The Hartree–Fock weight in chlorine nitrate, from energy moments

Chlorine nitrate, ClNO₃, has the SMILES ClO[N+](=O)[O-], whose order numbers its heavy atoms. It is held planar, with these (y, z) in Å: Cl1 (0.04, −2.03), O2 (0.85, −0.55), N3 (−0.12, 0.61), O4 (0.51, 1.63), O5 (−1.28, 0.35). Ĥ is the Coulomb Hamiltonian of 26 electrons (22 more are frozen) in 15 orbitals: 11a′² 12a′² 13a′² 14a′² 2a″² 15a′² 16a′² 3a″² 17a′² 18a′² 4a″² 19a′² 5a″² of Hartree–Fock (RHF) in cc-pVDZ, and the lowest 2 of the 5 virtual combinations closest to the STO-3G space. Its rounded integrals define a finite-basis problem, not the continuum one. Energies are in mEh, with totals counted from E(RHF) = −738.293 Eh. The Fock levels are 11a′ −1451 (66% on O2), 12a′ −1113 (71% on Cl1), 13a′ −932 (31% on O5), 14a′ −833, 2a″ −804 (50% on N3), 15a′ −793 (43% on O4), 16a′ −658 (50% on O2), 3a″ −645 (63% on O2), 17a′ −566 (49% on O4), 18a′ −548 (65% on O5), 4a″ −518 (49% on O5), 19a′ −493 (71% on Cl1), 5a″ −480 (72% on Cl1), 6a″ 112 (47% on N3) and 20a′ 143 (48% on Cl1). Percentages are uncertified weights of orbitals on atoms and, below, of vectors in excitations i → a of the RHF determinant (only the largest are listed).

ψ is the lowest of 2150 ¹A′ states (in Cs), with energy E₀. Bound w = |⟨Φ|ψ⟩|², for the RHF determinant Φ, from its Lanczos coefficients a_k (diagonal) and b_k, which encode its energy moments, and a sharp floor under the second level. Bounds are rounded outwards. Widths are taken from the printed bounds; other table entries, intermediate steps and diagnostics use unrounded values.

As exceptions, (V/D)², the share of the variance and the share of the slack come from the printed numbers.

The second ¹A′ level (71% 19a′ → 20a′), rounded down, is β = 198. A verified Cholesky factorization of Ĥ − β plus a rank-one term proves that only ψ lies below it (this step needs the whole matrix, and is not timed below). So w is Φ's whole weight below 198. These are the heaviest excitations in ψ, each with the norm V and mean energy D of its part of ĤΦ, and the first-order weight (V/D)² (all uncertified):
excitation | coupling V | energy D | (V/D)² | weight in ψ
4a″² → 6a″² | 138 | 731 | 0.036 | 0.027
16a′² → 20a′² | 96 | 973 | 0.0097 | 0.0082
2a″² → 6a″² | 116 | 1116 | 0.011 | 0.0059
4a″ 5a″ → 6a″² | 45 | 812 | 0.0031 | 0.0032
16a′ 18a′ → 20a′² | 50 | 1012 | 0.0024 | 0.0028

Their V² make up 50% of the variance, b₁² = 302.77². With a₁ = 0, Cantelli's inequality gives w ≥ 198²/(198² + 302.77²) ≈ 0.299. Next, a₂ = 1343.87, so the Ritz values are 671.935 ∓ √(671.935² + 302.77²) = −65.06 and 1408.93. As E₀ is below the first, averaging (Ĥ − 1408.93)² in Φ gives w ≤ (302.77² + 1408.93²)/1473.99² ≈ 0.956 (Gauss). For the other side, the pivots of the Lanczos matrix minus β start from d₁ = −198, with d₂ = 1343.87 − 198 + 302.77²/198 = 1608.8. Closing the chain with a* = β + b₂²/d₂ = 198 + 632.82²/1608.8 = 446.9 makes β an eigenvalue, with the levels −120.7, 198 and 1713.5 (Gauss–Radau) and the lowest eigenvector (1, −0.3988, 0.4446). No spectrum with these moments has less weight below β (Chebyshev–Markov–Stieltjes), so w ≥ 1/(1 + 0.3988² + 0.4446²) ≈ 0.737.

Repeating this for 9 steps (37 ms to find a_k and b_k), the lowest levels also enclose E₀ (Lehmann, Ritz). The last column uses the uncertified w = 0.92395:
k | a_k | b_k | d_k | a* | E₀ ≥ | E₀ ≤ | w ≥ | w ≤ | width/(1 − w)
1 | 0 | 303 | −198 | −265 | −463.0 | 0 | 0.299 | 1 | 9.2
2 | 1344 | 633 | 1609 | 447 | −120.8 | −65.0 | 0.737 | 0.956 | 2.9
3 | 2006 | 939 | 1559 | 763 | −87.2 | −74.7 | 0.870 | 0.938 | 0.89
4 | 2522 | 1273 | 1759 | 1119 | −80.8 | −76.9 | 0.905 | 0.931 | 0.34
5 | 2447 | 1112 | 1328 | 1129 | −79.3 | −77.9 | 0.916 | 0.927 | 0.14
6 | 2722 | 1170 | 1594 | 1056 | −78.65 | −78.22 | 0.9209 | 0.9250 | 0.054
7 | 2761 | 1117 | 1705 | 930 | −78.44 | −78.31 | 0.9229 | 0.9243 | 0.018
8 | 2889 | 1238 | 1958 | 981 | −78.373 | −78.338 | 0.92368 | 0.92409 | 0.0054
9 | 2446 | 1180 | 1466 | 1149 | −78.358 | −78.346 | 0.92386 | 0.92402 | 0.0021

At k = 3, 79% of the slack is in the lower bound, whose spectrum puts 0.085 at 198. The true second level has 0.00022, and the heaviest excited levels have 0.0037 at 425 (23% 2a″ → 6a″), 0.012 at 450 (27% 16a′ → 20a′) and 0.0035 at 1059 (13% 2a″² → 6a″²), uncertified. Lowering β to 60 or −23 would leave w ≥ 0.738 or 0.339. Knowing E₀ = −78.35 would give Eckart's w ≥ 198/276.35 ≈ 0.716, and Gordon's w ≤ 1/(1 + (78.35/302.77)²) ≈ 0.938, and then [0.894, 0.928] at k = 2, [0.9168, 0.9255] at k = 3 and [0.9213, 0.9244] at k = 4.

Varying N3–O5 (moving its two sides rigidly), with new orbitals each time:
N3–O5 | b₁ | a₂ | b₂ | β | w ≥ (Cantelli) | w at k = 2 | w later | heaviest excitation
1.00 Å | 297 | 1478 | 607 | 222 | 0.357 | [0.802, 0.964] | [0.9421, 0.9441] at k = 6 | 1.4% 4a″² → 6a″²
1.19 Å | 303 | 1344 | 633 | 198 | 0.299 | [0.737, 0.956] | [0.9209, 0.9250] at k = 6 | 2.7% 4a″² → 6a″²
1.40 Å | 281 | 1184 | 571 | 173 | 0.275 | [0.716, 0.952] | [0.9184, 0.9211] at k = 7 | 1.2% 4a″² → 6a″²
1.60 Å | 275 | 1129 | 548 | 160 | 0.252 | [0.700, 0.950] | [0.9193, 0.9217] at k = 7 | 1.4% 2a″ 3a″ → 6a″²
1.90 Å | 272 | 1196 | 568 | 48 | 0.030 | [0.394, 0.956] | [0.9129, 0.9177] at k = 9 | 1.8% 2a″ 3a″ → 6a″²